The saturation field of the spin-3/2 Ising–Heisenberg bond-alternating chain with single-ion anisotropy

Each cell n ∈ ℤ has spins aₙ and bₙ of length 3/2 (ħ = 1), and

H = H₀ − h Sᶻ_total, with H₀ = Σₙ [aₙ·bₙ − 0.25 bᶻₙaᶻₙ₊₁ + (aᶻₙ)² + (bᶻₙ)²].

Bracket h_sat, the least h at which the polarized state is a ground state.

Bounds and percentage ranges are rounded outwards (lower ends down, upper ends up). Excesses come from the printed numbers.

The polarized state has ⟨H₀⟩ = 3 × 9/4 − 0.25 × 9/4 = 6.1875 per cell. A magnon (one spin lowered by a step) of momentum k costs an eigenvalue of h + T, where the Hermitian matrix T has

T_aa = −3.125, T_bb = −3.125, T_ab = 1.5.

At every k, det(h + T) = (h − 4.625)(h − 1.625). The largest root in h is the same at every k (a flat band). Below it a magnon lowers the energy, so h_sat ≥ h₁ = 4.625.

For each spin let ν = s − Sᶻ and β = S⁺/√(2s). Then, summing the quadratic form over sites, H = const + β†(h + T)β + V, with

V = Σₙ [ν(aₙ)ν(bₙ) − 0.25 ν(bₙ)ν(aₙ₊₁) + (h − 0.125) ν(aₙ)(ν(aₙ) − 1)/3 + (h − 0.125) ν(bₙ)(ν(bₙ) − 1)/3].

At h = 4.625, with |A|² = A†A, β†(h + T)β = Σₙ [(1/2) |a⁺ₙ + b⁺ₙ|²]. Magnons attract through ν(bₙ)ν(aₙ₊₁), so h₁ might not suffice.

N magnons that change H₀ by E prove h_sat ≥ −E/N. A site named twice is lowered twice. On Bloch sums of the magnon pairs a₁a₂, a₁b₂, b₁a₂ and b₁b₂ with momentum 0, H₀ changes by [[−6.25, 1.5, 1.5, 0], [1.5, −6.25, 0, 1.5], [1.5, 0, −6.5, 1.5], [0, 1.5, 1.5, −6.25]], with lowest level at most −9.3158, so h_sat ≥ 4.6579, above h₁. Each row below limits the span from the first magnon to the last, in sites ordered a₁, b₁, a₂, …, which cramps the larger N.

N | greatest span | states | momentum | mean span | h_sat ≥ | above h₁?
2 | 48 | 98 | 0 | 2.0 | 4.65793 | yes
3 | 24 | 650 | 0 | 4.0 | 4.66796 | yes
4 | 12 | 908 | 0 | 6.0 | 4.67301 | yes
5 | 8 | 956 | 0 | 7.5 | 4.51254 | no
6 | 6 | 784 | 0 | 5.5 | 3.91736 | no

The four magnons favour b₁a₂b₃a₄ (7.2%), b₁a₂a₃a₄ (6.6%) and b₁b₂b₃a₄ (6.6%), with the rest spread over other configurations. A matrix-product state of bond dimension 4 has ⟨H₀⟩ ≤ 1.499349 and ⟨Sᶻ⟩ ≥ 1.999999 per cell, which gives h_sat ≥ (6.1875 − 1.499349)/(3 − 1.999999) ≥ 4.68814.

From above, H is the sum of the translates of

K = a₁·b₁ − (1/4) bᶻ₁aᶻ₂ + (1/2) [(aᶻ₁)² + (aᶻ₂)²] + (bᶻ₁)² − h[(1/2) (aᶻ₁ + aᶻ₂) + bᶻ₁],

whose polarized state lies below all its states with 1, 2, 3 and 4 magnons beyond h ≈ 6.382, 5.151, 4.073 and 3.368 respectively (no larger number needs more than the highest of these), so h_sat ≤ 6.382. Longer runs of sites, and added terms that cancel between translates, give these upper bounds:

best cluster tried of each length | equal shares | best terms added | excess over 4.68814 | time
a₁b₁a₂ | 6.382 | 4.68881 | 0.014% | 0.06 s
a₁…b₂ | 4.712 | 4.68881 | 0.014% | 0.1 s
a₁…a₃ | 5.609 | 4.68817 | 0.00064% | 1 s

So 4.68814 ≤ h_sat ≤ 4.68817, which exceeds h₁ by 1.3 to 1.4%. The lower bound comes from the matrix-product state, and the upper from the row a₁…a₃, by separate certificates that are not printed.

With coupling g on (aᶻₙ)² + (bᶻₙ)², and 2, 3 and 4 magnons kept within spans of only 32, 16 and 10 sites, which can understate or hide their binding:

g | h₁ | reached at | from 2 to 4 magnons | best upper bound on a₁…a₃
0.25 | 3.125 | every k | 3.1730 (N = 4) | 3.1882
0.5 | 3.625 | every k | 3.6730 (N = 4) | 3.6882
1.5 | 5.625 | every k | 5.6730 (N = 4) | 5.6882
2 | 6.625 | every k | 6.6730 (N = 4) | 6.6882
3 | 8.625 | every k | 8.6730 (N = 4) | 8.6882